The first gap of a non-separable three-dimensional optical lattice, without searching the zone

An atom in the infinite continuum has H = −(∂x² + 2∂y² + 2∂z²) + V, of period 2π in each coordinate, with

V = −2 C₁ − 2 C₂ − 2.5 C₃ − C₄ + C₅ + 0.6 C₆
C₁ = cos x
C₂ = cos y
C₃ = cos z
C₄ = cos 2y
C₅ = cos x cos y cos z
C₆ = cos x cos 2y cos z

All quantities are dimensionless, and Eₙ(k) is the nth Bloch level. Bound Δ = min E₂(k) − max E₁(k).

Bounds are rounded outwards (lower ones down, upper ones up). Percentages and bounds on Δ come from the printed numbers.

First compare with separable potentials. For factors in [−1, 1], a product falls short of 1 by at most the sum of their shortfalls, and is at most the mean of their squares. Both bounds are exact at the origin:

−2 + cos x + cos y + cos z ≤ C₅ ≤ 1/2 + (1/6) cos 2x + (1/6) cos 2y + (1/6) cos 2z
−2 + cos x + cos 2y + cos z ≤ C₆ ≤ 1/2 + (1/6) cos 2x + (1/6) cos 4y + (1/6) cos 2z
V ≥ V₋ = −3.2 − 0.4 cos x − cos y − 0.4 cos 2y − 0.9 cos z
V ≤ V₊ = 0.8 − 2 cos x + (4/15) cos 2x − 2 cos y − (5/6) cos 2y + 0.1 cos 4y − 2.5 cos z + (4/15) cos 2z

Their bands are sums of one-dimensional bands, whose edges are periodic or antiperiodic levels. Leaving out the constants:

axis | V₋: band 1 starts above | V₋: band 2 starts above | V₊: band 1 ends below
x | −0.076 | 0.427 | −0.984
y | −0.268 | 0.969 | −0.905
z | −0.188 | 0.893 | −0.978

So E₁ ≤ 0.8 − 0.984 − 0.905 − 0.978 = −2.067 and, exciting along x, E₂ ≥ −3.2 + 0.427 − 0.268 − 0.188 = −3.229. These bounds overlap, so they don't decide whether there is a gap.

Next put walls at x, y, z = ±π. Every Bloch state is allowed by free (Neumann) walls, and every state within hard (Dirichlet) walls obeys any Bloch condition. So at all k, E₂ is at least the second free level N₂, and E₁ at most the first hard level D₁. The box's states separate by parity. Term by term V ≥ −(2×1 + 2×1 + 2.5×1 + 1×1 + 1×1 + 0.6×1) = −9.1, and subdividing the cell proves V ≥ v = −5.91.

The factor cosⁿ(x/2) vanishes on the walls, and has ⟨−∂x²⟩ = n²/(8n − 4) and ⟨cos hx⟩ = n!²/[(n − h)!(n + h)!]. The product with n = 3, 2 and 2 has kinetic energy 9/20 + 2/3 + 2/3, and ⟨C₁⟩ = 3/4, ⟨C₂⟩ = 2/3, ⟨C₃⟩ = 2/3, ⟨C₄⟩ = 1/6, ⟨C₅⟩ = 1/3 and ⟨C₆⟩ = 1/12. So D₁ ≤ −2.500.

N₂ is the least of the second all-even free level and the other parities' lowest ones.

In large bases of sines and cosines, Ritz's method and a Schur complement, with V ≥ −5.91 on the omitted functions, give:

walls | first function | its energy | lowest level | second level
free | 1 | 0 | [−2.786, −2.785] | [−0.662, −0.661]
free | sin(z/2) | 1.75 | [−0.929, −0.928] | –
free | sin(y/2) | 1.5 | [−0.970, −0.969] | –
free | sin(x/2) | 1.25 | [−1.46692, −1.46690] | –
free | sin(y/2) sin(z/2) | 3.25 | [1.561, 1.562] | –
free | sin(x/2) sin(z/2) | 3 | [0.796, 0.797] | –
free | sin(x/2) sin(y/2) | 2.75 | [0.825, 0.826] | –
free | sin(x/2) sin(y/2) sin(z/2) | 4.375 | [3.205, 3.206] | –
hard | cos(x/2) cos(y/2) cos(z/2) | −1.875 | [−2.62356, −2.62355] | –

So N₂ ≥ −1.46692, from the sin(x/2) level, D₁ ≤ −2.62355, and Δ ≥ 1.15663. Conversely, E₂ ≤ −1.46690 at k = (1/2, 0, 0) and E₁ ≥ −2.62356 at (1/2, 1/2, 1/2), so Δ ≤ 1.15666. Reflected in the walls, a box's states are Bloch states, and here the walls lose nothing within the precision. Smaller bases, with at least one function for each level, fall short of that upper bound on Δ as follows.

kinetic energy up to | free functions | N₂ ≥ | D₁ ≤ | Δ ≥ | relative shortfall | time
1 | 9 | −4.90 | −1.87 | −3.03 | 362% | 31 ms
2.5 | 19 | −3.72 | −1.87 | −1.85 | 260% | 89 ms
5 | 45 | −1.91 | −2.12 | 0.21 | 82% | 35 ms
10 | 102 | −1.57 | −2.59 | 1.02 | 12% | 37 ms
20 | 251 | −1.4687 | −2.6228 | 1.1541 | 0.22% | 52 ms
40 | 652 | −1.46692 | −2.62354 | 1.15662 | 0.0035% | 0.1 s

Moving one pair of walls to 0 and 2π gives N₂ ≥ −2.772 and D₁ ≤ −1.383 for x; N₂ ≥ −2.711 and D₁ ≤ −0.936 for y; N₂ ≥ −2.718 and D₁ ≤ −0.887 for z. Each of these fails to separate the bands.